Inner projections for two particles on a sphere around a magnetic monopole, with inverse-quartic repulsion

Two charged particles on a sphere that is pierced evenly by two flux quanta have H = ½(π₁² + π₂²) + V, with V = 80/r⁴ along the chord r, for unit radius. The π are kinetic momenta, every Landau level is kept, and there is no Zeeman term. E is the lowest level with total angular momentum 0, whose states are spatially symmetric.

Bounds are rounded outwards (lower ones down, upper ones up); a tiny safety margin can shift even round values. Gaps come from the printed numbers.

Write the state as f(r) times the free state in the lowest Landau level. On f, H = 1 + K + V, and means ⟨…⟩ have the weight r⁵ on [0, 2]. Here Krᵏ = ¼k(k + 6) rᵏ − k(k + 4) rᵏ⁻², so Kr = −5/r + (7/4)r and Kr² = −12 + 4r². Its levels are 0, 4, 10, 18, … ⟨Krᵏ⟩ = 0 and ⟨r⟩ = 12/7 give ⟨r⁻¹⟩ = 3/5, ⟨r²⟩ = 3, ⟨r³⟩ = 16/3, ⟨r⁴⟩ = 48/5, ⟨r⁵⟩ = 192/11, ⟨r⁶⟩ = 32, ⟨r⁷⟩ = 768/13 and ⟨r⁸⟩ = 768/7.

Schwarz's inequality gives V ≥ |g⟩⟨g|/⟨g²/V⟩ for any g. Choosing g = (K − ε)f makes this weaker repulsion solvable: it lifts as many of K's levels above ε as the quadratic form G = ⟨fg⟩ + ⟨g²/V⟩ has negative directions. Try f = 1, with Kf = 0 and 1/V = r⁴/80:
⟨r⁴f²⟩ = ⟨r⁴⟩ = 48/5.
So G = (3/25)ε² − ε, negative from 0 to 8.333. K's next level is 4, so this proves only E − 1 ≥ 4.

At ε = 7.525, two levels must be lifted:
f = 1 + 0.38822r − 0.50168r²
g = −1.9411/r − 1.50484 − 2.2419705r + 1.768422r²
⟨fg⟩ ≈ −0.4963
⟨g²/V⟩ ≈ 0.1362;
f = 1 − 2.2101r + 1.1356r²
g = 11.0505/r − 21.1522 + 12.7633275r − 4.00299r²
⟨fg⟩ ≈ −3.260941
⟨g²/V⟩ ≈ 3.260772.
G ≈ [[−0.3601, 2.58×10⁻⁵], [2.58×10⁻⁵, −0.000169]] is negative definite, so E − 1 ≥ 7.525. Bazley's projection on 1, 2, 4, 8 and 16 of K's eigenfunctions gives 4.000, 7.499, 7.54205, 7.54224404 and 7.542244163.

Building f from the first n of 1, r, r², …, with Rayleigh–Ritz in the same, encloses E − 1. Gaps are relative to V's shift of this level, about 7.54.
n | lower | upper | gap | time
2 | 7.45 | 8.76 | 17% | 20 ms
3 | 7.52 | 7.69 | 2.3% | 10 ms
4 | 7.5420 | 7.5462 | 0.056% | 20 ms
6 | 7.542243 | 7.542259 | 0.00021% | 20 ms
8 | 7.54224405 | 7.54224431 | 3.4×10⁻⁶% | 40 ms
12 | 7.5422441630 | 7.5422441646 | 2.1×10⁻⁸% | 70 ms
So 8.5422441630 ≤ E ≤ 8.5422441646.